Weighted clusters for the SU(4) Heisenberg model on a 2/7-depleted simple cubic lattice, J = (1, 0.3, 0.2, 0.2)

SU(4) spins, each with four colours, sit on an infinite simple cubic lattice with 2/7 of its sites removed. Its 3D cell has five sites (A1, A2, B1, B2, C), and B1(−1,0,0) is B1 shifted by (−1,0,0) cells. Each cell's nine bonds form four symmetry classes:
class 1, J₁ = 1: A1–B1, A1–B1(−1,0,0), A2–B2, A2–B2(1,0,0) (making chains)
class 2, J₂ = 0.3: A1–A2, A1–A2(−1,0,0) (making chains)
class 3, J₃ = 0.2: A1–C, A2–C(0,−1,0) (making three-site paths)
class 4, J₄ = 0.2: B1–B2(0,0,−1) (making dimers)
H = Σ J Pᵢⱼ counts each bond once. Pᵢⱼ swaps two sites' colours. Bound the ground-state energy per site, e.

Bounds are rounded outwards (lower ones down, upper ones up). Unless stated otherwise, gaps and percentages come from the printed numbers.

Let p₁, p₂, p₃, p₄ be the means of ⟨P⟩ over each class. Then e = 0.8 p₁ + 0.12 p₂ + 0.08 p₃ + 0.04 p₄. The contents of Young diagrams with at most four rows show p₁ ≥ −1 on a bond, p₄ ≥ −1 on a bond, 2p₁ + p₂ + p₃ ≥ −3 on a four-arm star (A1, A2, B1, C, B1(−1,0,0)) and 2p₁ + 2p₂ + p₃ ≥ −3 on a five-arm star (A1, A2, B1, C, A2(−1,0,0), B1(−1,0,0)). Multiplying by 0.64, 0.04, 0.04 and 0.04 and summing gives e ≥ −0.9200.

Any state bounds e from above. These repeat a unit along the given cell vectors, perhaps with commuting or disjoint gates on top, so that interval arithmetic can evaluate them on the infinite lattice.
optimized unit | repeated by | e ≤
five unentangled spins | (1,0,0) (0,1,0) (0,0,1) | 10⁻⁶
one 8-site and one 7-site cluster | (3,1,0) (1,0,1) (0,1,0) | −0.5323
one 8-site and one 7-site cluster joined by two 2-site gates | (2,1,0) (1,−1,0) (0,1,−1) | −0.5572

For Anderson's cluster bound, spread one cell's total couplings, 4 for p₁, 0.6 for p₂, 0.4 for p₃ and 0.2 for p₄, over the matching terms in a cluster, to make an operator W. Averaged over its symmetry copies, ⟨W⟩ = 5e in the ground state, so e ≥ λ/5 for its lowest eigenvalue λ. The weights can be tuned, and other terms added with weights that cancel over equivalent places, since neither changes that average. These are four of 18 clusters tried with tuned weights, each the best trade-off of bound and simplicity in its size range, except II, picked as a weaker contrast:
I, a class-1 bond with five of its six neighbours: A1, B1, A1(1,0,0), A2, B1(−1,0,0), B2(0,0,−1), C
II, a square with two of its ten neighbours and one further site: A1, A2, B2, A2(−1,0,0), B1(0,0,1), C, A2(0,1,0)
III, a class-1 bond with its six neighbours and one further site: A1, B1, A1(1,0,0), A2, B1(−1,0,0), B2(0,0,−1), C, A2(−1,0,0), A1(−1,0,0)
IV, A1 with its five neighbours and four further sites: A1, C, A2, A2(−1,0,0), B1, B1(−1,0,0), A1(1,0,0), A1(−1,0,0), B2(0,0,−1), B2(−1,0,−1)

The table has certified lower bounds on e, with the number of free weights in brackets. The gap is from a row's best bound to the best trial state's energy, relative to 0.8172, that state's depth below the infinite-temperature energy 0.26.
cluster | sites | bonds by class | equal weights | tuned weights | added pair terms | added three-site terms | gap | seconds
I | 7 | 3+2+1+1 | −0.7905 | −0.7688 (3) | −0.7639 (5) | −0.7636 (9) | 25% | 0.7
II | 7 | 2+2+2+1 | −0.9559 | −0.9396 (1) | none free | none free | 47% | 0.7
III | 9 | 4+4+1+1 | −0.7643 | −0.7071 (6) | −0.7006 (16) | not run | 18% | 2
IV | 10 | 4+4+1+2 | −0.7534 | −0.7046 (2) | −0.6972 (5) | not run | 17% | 4
On IV, tuned weights close 25% of the gap from −0.7534 and added pair terms 3.8%.

Number the sites of IV from 1 to 10. Each row's terms share its weight evenly.
for | terms | equal weight | mean in a ground state of that W | tuned weight
p₁ | 1–5, 1–6 | 2 | −0.706 | 2.67
p₁ | 5–7, 6–8 | 2 | −0.935 | 1.33
p₂ | 1–3, 1–4 | 0.3 | −0.025 | 0.52
p₂ | 3–7, 4–8 | 0.3 | −0.878 | 0.08
p₃ | 1–2 | 0.4 | −0.431 | 0.4
p₄ | 5–9, 6–10 | 0.2 | −0.203 | 0.2
Equal weights let p₁ be −0.935 on 5–7 but −0.706 on the equivalent 1–5. Tuning gives these two terms the weights 0.67 and 1.3, and both means become −0.841 in a mixture of the tuned W's lowest states. For the Young diagrams [5,2,2,1], [4,2,2,2], [4,3,2,1], [3,3,2,2], [3,3,3,1], W's lowest levels are −3.5228, −3.5156, −3.5130, −3.5062, −3.5024, and no other sector goes below the least of them. With these rounded weights, interval Cholesky factorization proves W ≥ −3.5229, so e ≥ −0.7046.

That optimum still tells apart operators that the lattice makes equivalent. Added terms equalize the sets (a), (b) and (c) in turn.
set | added terms | mean just before its turn | weight
(a) | P on 1–9, 1–10 | 0.226 | 0.05
(a) | P on 7–9, 8–10 | −0.567 | −0.05
(b) | P on 1–7, 1–8 | −0.420 | −0.012
(b) | P on 3–4 | 0.699 | 0.012
(c) | P on 5–6 | −0.520 | −0.006
(c) | P on 9–10 | 0.613 | 0.006
The six earlier weights are now 2.51, 1.49, 0.522, 0.078, 0.4, 0.2. With this rounding, W ≥ −3.4863, so e ≥ −0.6973, a gain of 0.0073. With unrounded weights, the three steps bring 64%, 25% and 11% of the gain. The table's −0.6972 comes from a separate certificate, with the weights tuned to seven decimals.

The best lower bound is the table's entry for IV with added pair terms, whose certificate isn't printed. So −0.6972 ≤ e ≤ −0.5572, which is 0.5572 to 0.6972 below the unentangled state's 0.
uncertified mean | optimum of cluster IV | best trial state | difference × coefficient in e
p₁ | −0.8488 | −0.7150 | 0.1070
p₂ | −0.0005 | 0.2225 | 0.0268
p₃ | −0.2318 | −0.2519 | −0.0016
p₄ | 0.0102 | 0.2054 | 0.0078
The last column adds up to 0.1400, which is cluster IV's gap.

Retuning cluster I, without added terms, at other values of J₃ gives these bounds, beside its uncertified means:
J₃ | e ≥ | p₁ | p₂ | p₃ | p₄
−0.4 | −0.8511 | −0.94 | 0.01 | 0.64 | 0.07
−0.2 | −0.8040 | −0.97 | 0.07 | 0.52 | 0.08
0 | −0.7705 | −0.99 | 0.12 | 0.26 | 0.10
0.4 | −0.8064 | −0.83 | −0.10 | −0.76 | −0.15
0.6 | −0.8795 | −0.79 | −0.09 | −0.97 | −0.19
1 | −1.0371 | −0.77 | −0.10 | −0.99 | −0.21